The fourth gap of the optical superlattice −5 cos 2x + 8 cos 6x

An atom on the infinite line has H = −d²/dx² + V with V = −5 cos 2x + 8 cos 6x, of period π, in recoil units. Bound the gap between bands 4 and 5.

Bounds are rounded outwards (lower ones down, upper ones up). Percentages, and bounds on the gap for this V, come from the printed numbers.

V is even, so by Floquet theory gap n lies between the levels aₙ and bₙ that grow out of cos nx and sin nx. Here they are a₄ and b₄, of period π. Subdividing the period proves V ≥ v = −10.7, against −13 from the amplitudes alone.

a₄ is the third level among 1, cos 2x, cos 4x, …, where
V × 1 = −5 cos 2x + 8 cos 6x
V cos 2x = −2.5 + 1.5 cos 4x + 4 cos 8x
V cos 4x = 1.5 cos 2x − 2.5 cos 6x + 4 cos 10x
V cos 6x = 4 − 2.5 cos 4x − 2.5 cos 8x + 4 cos 12x
Twice the mean of f(H − E)g, for f and g up to cos 6x, is the matrix

  [−2E, −5, 0, 8]
  [−5, 4 − E, 1.5, 0]
  [0, 1.5, 16 − E, −2.5]
  [8, 0, −2.5, 36 − E]

At E = 15.89 its pivots in Gaussian elimination (exact in sign) are −31.8, −11.1, 0.313 and −0.536. As three are negative, min–max gives a₄ < 15.89. On the omitted waves H − E ≥ q² + v − E, where q ≥ 8 is the wave number. So the Schur complement is at least the matrix minus Σ uuᵀ/(q² + v − E), with u each wave's column of couplings. For the lower bound take E = 15.66:

omitted | u | denominator
cos 8x | (0, 4, 0, −2.5) | 64 − 10.7 − 15.66 = 37.64
cos 10x | (0, 0, 4, 0) | 100 − 10.7 − 15.66 = 73.64
cos 12x | (0, 0, 0, 4) | 144 − 10.7 − 15.66 = 117.64

The entries that change are
(2, 2): −11.66 − 16/37.64 ≈ −12.08508
(2, 4): 0 + 10/37.64 ≈ 0.26567
(3, 3): 0.34 − 16/73.64 ≈ 0.12273
(4, 4): 20.34 − 6.25/37.64 − 16/117.64 ≈ 20.03795

The pivots become −31.3, −11.3, 0.322 and 0.624. As only two are negative, a₄ ≥ 15.66.

b₄ is the second level among sin 2x, sin 4x, sin 6x, …, where
V sin 2x = −6.5 sin 4x + 4 sin 8x
V sin 4x = −6.5 sin 2x − 2.5 sin 6x + 4 sin 10x
V sin 6x = −2.5 sin 4x − 2.5 sin 8x + 4 sin 12x
V sin 8x = 4 sin 2x − 2.5 sin 6x − 2.5 sin 10x + 4 sin 14x
Up to sin 8x the matrix is

  [4 − E, −6.5, 0, 4]
  [−6.5, 16 − E, −2.5, 0]
  [0, −2.5, 36 − E, −2.5]
  [4, 0, −2.5, 64 − E]

At E = 18.47 its pivots are −14.5, 0.450, 3.64 and −3.42. As two are negative, b₄ < 18.47. For the lower bound take E = 18.28:

omitted | u | denominator
sin 10x | (0, 4, 0, −2.5) | 100 − 10.7 − 18.28 = 71.02
sin 12x | (0, 0, 4, 0) | 144 − 10.7 − 18.28 = 115.02
sin 14x | (0, 0, 0, 4) | 196 − 10.7 − 18.28 = 167.02

The entries that change are
(2, 2): −2.28 − 16/71.02 ≈ −2.5053
(2, 4): 0 + 10/71.02 ≈ 0.1408
(3, 3): 17.72 − 16/115.02 ≈ 17.5809
(4, 4): 45.72 − 6.25/71.02 − 16/167.02 ≈ 45.5362

The pivots become −14.3, 0.453, 3.80 and 3.98. As only one is negative, b₄ ≥ 18.28.

So 2.39 ≤ b₄ − a₄ ≤ 2.81. With other numbers of waves in each sector:

waves | a₄ | b₄ | uncertainty/gap | time
3 | [15.39, 16.20] | [18.25, 18.55] | 42% | 4 ms
4 | [15.66, 15.89] | [18.28, 18.47] | 16% | 5 ms
5 | [15.66, 15.89] | [18.3084, 18.3124] | 8.9% | 4 ms
6 | [15.6933, 15.6964] | [18.30875, 18.30907] | 0.13% | 2 ms
7 | [15.69355, 15.69372] | [18.30876, 18.30890] | 0.012% | 2 ms
8 | [15.69355, 15.69372] | [18.3087721, 18.3087740] | 0.0066% | 13 ms
9 | [15.6935614, 15.6935629] | [18.30877225, 18.30877232] | 6.0×10⁻⁵% | 3 ms

The gap therefore lies in [2.61520935, 2.61521092]. Against b₄ ≈ 18.3088, the upper bound from four waves, 18.4644, is 0.1556 too high and the lower one, 18.2868, is 0.0220 too low. Using the smallest denominator throughout would leave it 0.0237 too low. Aronszajn's projection of V − v on the same waves leaves it 0.0121 too low.

Perturbatively, a₄ − b₄ is about twice the amplitude for scattering from wave number −4 to 4. Keeping only forward steps:
−4 → −2 → 0 → 2 → 4: (−2.5)×(−2.5)×(−2.5)×(−2.5)/(12×16×12) ≈ 0.0170
−4 → −2 → 4: (−2.5)×4/12 ≈ −0.833
−4 → 2 → 4: 4×(−2.5)/12 ≈ −0.833
Twice their sum is about −3.30, which is 1.26 times the true value.

Changing one amplitude:

amplitude of cos 6x | a₄ − b₄
−8 | [2.70, 2.71]
0 | [0.0324, 0.0325]
4 | [−1.47, −1.46]
8 | [−2.62, −2.61]
16 | [−3.76, −3.75]
24 | [−4.06, −4.05]

The change of sign proves that gap 4 closes for some amplitude between 0 and 4.